Cutting a C₁₁H₁₁ cation with one pentagon into fragments: lower bounds in the Hubbard model

The neutral parent is C₁₁H₁₁, with the SMILES [CH2]C1=CC(=CC=C)C=C1C=C. Its 11 carbons, numbered in that order, have one π orbital each, and the 11 bonds are 1–2–…–7, 8–9–10–11, 2–9 and 4–8. The Hamiltonian is H = −t Σ hᵢⱼ + U Σ nᵢ↑nᵢ↓, where hᵢⱼ = Σσ (c†ᵢσ cⱼσ + h.c.) hops along a bond. Here t = 1 and U = 4, so energies are in units of t.

We bound E₀, the lowest energy of this finite lattice model with 10 π electrons, using interacting pieces of at most six atoms.

Bounds are rounded outwards (lower ones down, upper ones up), unless marked “about”. Gaps and percentages come from the printed numbers.

From above, the best determinant found, with Sᶻ = 1, gives −5.858 and a Lanczos vector of spin 0 over 213,444 determinants gives E₀ ≤ −7.296, with a hopping energy of −10.7. For a lower bound, put xᵢ = nᵢ − 1 and qᵢ = xᵢ²/2. Since Σxᵢ = −1, the on-site terms equal 4Σqᵢ − 2, and any multiple μ(Σxᵢ + 1) can be subtracted. If H is cut into pieces, E₀ is at least the sum of their lowest eigenvalues, each taken over all electron numbers N and spins S (Anderson's bound).

Start with the bonds. Each term is shared equally among those of the 11 pieces that contain it. Here μ = −1.8, which leaves a constant of −0.2. Like pieces share a row.

piece | how many | N, S | energy ≥
−h₁₂ + 4q₁ + (4/3)q₂ + 1.8x₁ + 0.6x₂ | 1 | 2, 0 | −1.160
−h₂₃ + (4/3)q₂ + 2q₃ + 0.6x₂ + 0.9x₃ | 6 | 2, 0 | −1.343
−h₂₉ + (4/3)(q₂ + q₉) + 0.6(x₂ + x₉) | 1 | 2, 0 | −1.442
−h₅₆ + 2(q₅ + q₆) + 0.9(x₅ + x₆) | 1 | 2, 0 | −1.237
−h₆₇ + 2q₆ + 4q₇ + 0.9x₆ + 1.8x₇ | 2 | 2, 0 | −1.042

So E₀ ≥ −0.2 − 1.160 − 6×1.343 − 1.442 − 1.237 − 2×1.042 = −14.181. The pieces' ground states disagree: ⟨q₁₀⟩ is 0.111 in {10, 11} but 0.156 in {9, 10} (the trial state has 0.104). Moving a little of a term to the piece where it contributes the higher energy raises the sum.

The next table tunes the shares, then adds a free-electron piece that spans the whole graph (its minimum is −Σ|one-electron levels|), and then lets overlapping pieces trade terms Sᵢ·Sⱼ, xᵢxⱼ and longer hops that cancel in the sum. Each entry has its own tuned μ. A piece that lies inside a larger one is dropped. A linking piece is a bond that those rings miss, with its neighbours if that makes at most six.

pieces | how many | atoms in each | equal | tuned | free piece | trades | gap/hopping energy | seconds
bonds | 11 | 2 | −13.98 | −13.85 | −10.86 | −10.86 | 33% | 0.8
stars (an atom and its neighbours) | 8 | 3–4 | −9.29 | −8.41 | −8.41 | −8.34 | 9.8% | 1.5
connected triples | 14 | 3 | −10.19 | −9.59 | −9.28 | −9.09 | 17% | 1.5
pentagons with linking pieces | 5 | 4–5 | −8.75 | −8.01 | −8.01 | −7.89 | 5.6% | 2.5
connected sets of four | 20 | 4 | −10.11 | −8.32 | −8.32 | −8.11 | 7.6% | 8.3
bonds with all their neighbours | 8 | 4–6 | −9.25 | −8.06 | −8.06 | −7.84 | 5.1% | 8.7

For the bonds with all their neighbours, the three steps remove 61%, 0% and 11% of the equal shares' gap. Without the free piece, the tuned bonds do worse than simply dropping U, which gives about −13.40.

Here is a whole certificate on the pentagons with linking pieces, with the shares from the column “tuned” rounded. Here μ = −1.09, which leaves a constant of −0.91. A piece's slack is its mean in the trial state less its bound.

piece | copies | N, S | energy ≥ | slack
−h₁₂ − 0.6h₂₃ − 0.42h₂₉ + 4q₁ + 3.11q₂ + 0.96q₃ + 0.11q₉ + 1.09x₁ + 0.89x₂ + 0.34x₃ + 0.03x₉ | 1 | 3, 1/2 | −1.318 | 0.098
−0.4h₂₃ − 0.33h₂₉ − 0.46h₃₄ − 0.49h₄₈ − 0.52h₈₉ + 0.62q₂ + 2.16q₃ + 0.86q₄ + 2.38q₈ + 1.11q₉ + 0.17x₂ + 0.49x₃ + 0.25x₄ + 0.59x₈ + 0.34x₉ | 1 | 5, 1/2 | −1.363 | 0.199
−0.25h₂₉ − 0.48h₈₉ − (h₉,₁₀ + h₁₀,₁₁) + 0.27q₂ + 0.98q₈ + 2.78q₉ + 4(q₁₀ + q₁₁) + 0.03x₂ + 0.31x₈ + 0.72x₉ + 1.09(x₁₀ + x₁₁) | 1 | 4, 0 | −1.751 | 0.160
−0.54h₃₄ − 0.74h₄₅ − 0.51h₄₈ − 0.15h₅₆ + 0.88q₃ + 2.76q₄ + 1.81q₅ + 0.26q₆ + 0.64q₈ + 0.26x₃ + 0.64x₄ + 0.47x₅ + 0.1x₆ + 0.19x₈ | 1 | 4, 0 | −1.264 | 0.195
−0.26h₄₅ − 0.85h₅₆ − h₆₇ + 0.38q₄ + 2.19q₅ + 3.74q₆ + 4q₇ + 0.2x₄ + 0.62x₅ + 0.99x₆ + 1.09x₇ | 1 | 3, 1/2 | −1.412 | 0.069

So E₀ ≥ −0.91 − 1.318 − 1.363 − 1.751 − 1.264 − 1.412 = −8.018. The slacks add up to 0.721, which is this certificate's gap up to rounding, and 28% of that lies in the piece on {2, 3, 4, 8, 9}. The best entry in the table of all the cuts gives −7.84 ≤ E₀ ≤ −7.296.